A local average in the repulsive lattice gas on the PtS net

The infinite PtS net has sites A, B, C and D in each cell (x,y,z). The bonds are A–B, A–B(−1,0,0), A–D(0,0,−1), A–D(−1,0,−1), B–C, B–C(0,−1,0), C–D, C–D(0,1,0) and their translates, where a bare letter means cell 0. Each site holds n = 0 or 1 particles. The Boltzmann weight has a factor (1/3)^(nᵢnⱼ) for each bond and 8^nᵢ for each site. Bound ⟨nᵢ⟩ on site D, averaged over the lattice's symmetries, in any periodic Gibbs state.

Bounds are rounded outwards (lower ones down, upper ones up), and the gaps between them come from the printed numbers.

Averaging over lattice symmetries keeps a state Gibbs. In a Gibbs state any finite set of free sites has Boltzmann probabilities given its boundary (the Dobrushin–Lanford–Ruelle equations), but the boundary's distribution is unknown. So any quantity's average lies between its least and greatest conditional mean, and terms that average to zero by symmetry may be added to it first. The tables give these conditional means, with one boundary state for each distinct row of means, and in each ⟨X⟩ is the wanted average.

Let site 0 = B be free, with the boundary 1 = A, 2 = A(1,0,0), 3 = C, 4 = C(0,−1,0). Take X = n₀.
boundary | odds 0:1 | X
0000 | 1:8 | 8/9
0001 | 3:8 | 8/11
0011 | 9:8 | 8/17
0111 | 27:8 | 8/35
1111 | 81:8 | 8/89
X is least at 1111, so ⟨X⟩ ≥ 8/89. X is greatest at 0000, so ⟨X⟩ ≤ 8/9.

Let sites 0 = B(−1,0,0) and 1 = A be free, with the boundary 2 = A(−1,0,0), 3 = C(−1,0,0), 4 = C(−1,−1,0), 5 = B, 6 = D(0,0,−1), 7 = D(−1,0,−1). Take X = n₀, Y = n₁, V = (n₂ + n₃ + n₄)/3 and W = (n₅ + n₆ + n₇)/3. By symmetry ⟨Y⟩ = ⟨V⟩ and ⟨X⟩ = ⟨W⟩.
boundary | odds 00:01:10:11 | X | Y | V | W | X − (5/2)(Y − V) + 2(X − W) | X − (26/11)(Y − V) + (11/5)(X − W)
000000 | 3:24:24:64 | 88/115 | 88/115 | 0 | 0 | 0.383 | 0.640
000001 | 9:24:72:64 | 136/169 | 88/169 | 0 | 1/3 | 0.446 | 0.611
000011 | 27:24:216:64 | 280/331 | 88/331 | 0 | 2/3 | 0.540 | 0.612
000111 | 81:24:648:64 | 712/817 | 88/817 | 0 | 1 | 0.345 | 0.334
001000 | 9:72:24:64 | 88/169 | 136/169 | 1/3 | 0 | 0.384 | 0.552
001001 | 27:72:72:64 | 136/235 | 136/235 | 1/3 | 1/3 | 0.456 | 0.539
001011 | 81:72:216:64 | 280/433 | 136/433 | 1/3 | 2/3 | 0.655 | 0.648
001111 | 243:72:648:64 | 0.693 | 0.132 | 1/3 | 1 | 0.582 | 0.493
011000 | 27:216:24:64 | 88/331 | 280/331 | 2/3 | 0 | 0.349 | 0.427
011001 | 81:216:72:64 | 136/433 | 280/433 | 2/3 | 1/3 | 141/433 | 0.319
011011 | 243:216:216:64 | 280/739 | 280/739 | 2/3 | 2/3 | 0.523 | 0.426
011111 | 729:216:648:64 | 0.4297 | 0.1690 | 2/3 | 1 | 0.533 | 0.351
111000 | 81:648:24:64 | 88/817 | 712/817 | 1 | 0 | 0.644 | 0.64845
111001 | 243:648:72:64 | 0.132 | 0.693 | 1 | 1/3 | 0.497 | 0.415
111011 | 729:648:216:64 | 0.1690 | 0.4297 | 1 | 2/3 | 0.599 | 0.422
111111 | 2187:648:648:64 | 0.20073 | 0.20073 | 1 | 1 | 0.600 | 0.332
X − (5/2)(Y − V) + 2(X − W) is least at 011001, so ⟨X⟩ ≥ 141/433. X − (26/11)(Y − V) + (11/5)(X − W) is greatest at 111000, so ⟨X⟩ ≤ 0.6485.

Using every such identity gives a linear program for the boundary states' probabilities. Each row below adds one set of free sites, which replaces any that it contains. Gaps are relative to |⟨nᵢ⟩|, which is 0.490 at the Monte Carlo estimate.
region added | unknowns | ⟨nᵢ⟩ ≥ | ⟨nᵢ⟩ ≤ | gap | time
each single site | 13 | 0.256 | 0.722 | 95% | 0.01 s
B(−1,0,0), A | 48 | 0.404 | 0.573 | 34% | 0.02 s
D(−1,0,−1), B(−1,0,0), A | 48 | 0.422 | 0.557 | 28% | 0.02 s
A, B, A(1,0,0) | 108 | 0.436 | 0.542 | 22% | 0.04 s
D(0,0,−1), A, B, A(1,0,0) | 58 | 0.444 | 0.534 | 18% | 0.03 s
D(−1,0,−1), D(0,0,−1), B(−1,0,0), A, B | 226 | 0.456 | 0.521 | 13% | 0.1 s
D(−1,0,−1), D(0,0,−1), B(−1,0,0), A, B, A(1,0,0) | 576 | 0.466 | 0.511 | 9.2% | 2 s
D(0,0,−1), D(1,0,−1), A, B, A(1,0,0), B(1,0,0), A(2,0,0) | 592 | 0.468 | 0.509 | 8.4% | 2 s

In row 5, the range is [0.137, 0.843] from one region and its own symmetries alone, [0.409, 0.569] with identities between single sites and [0.444, 0.534] with those between pairs. With the weight (1/3)^(nᵢnⱼ) changed to w^(nᵢnⱼ), row 5 gives [0.029, 0.844] at w = 1/8, [0.096, 0.780] at w = 1/5, [0.591, 0.597] at w = 1/2 and [0.710, 0.712] at w = 2/3.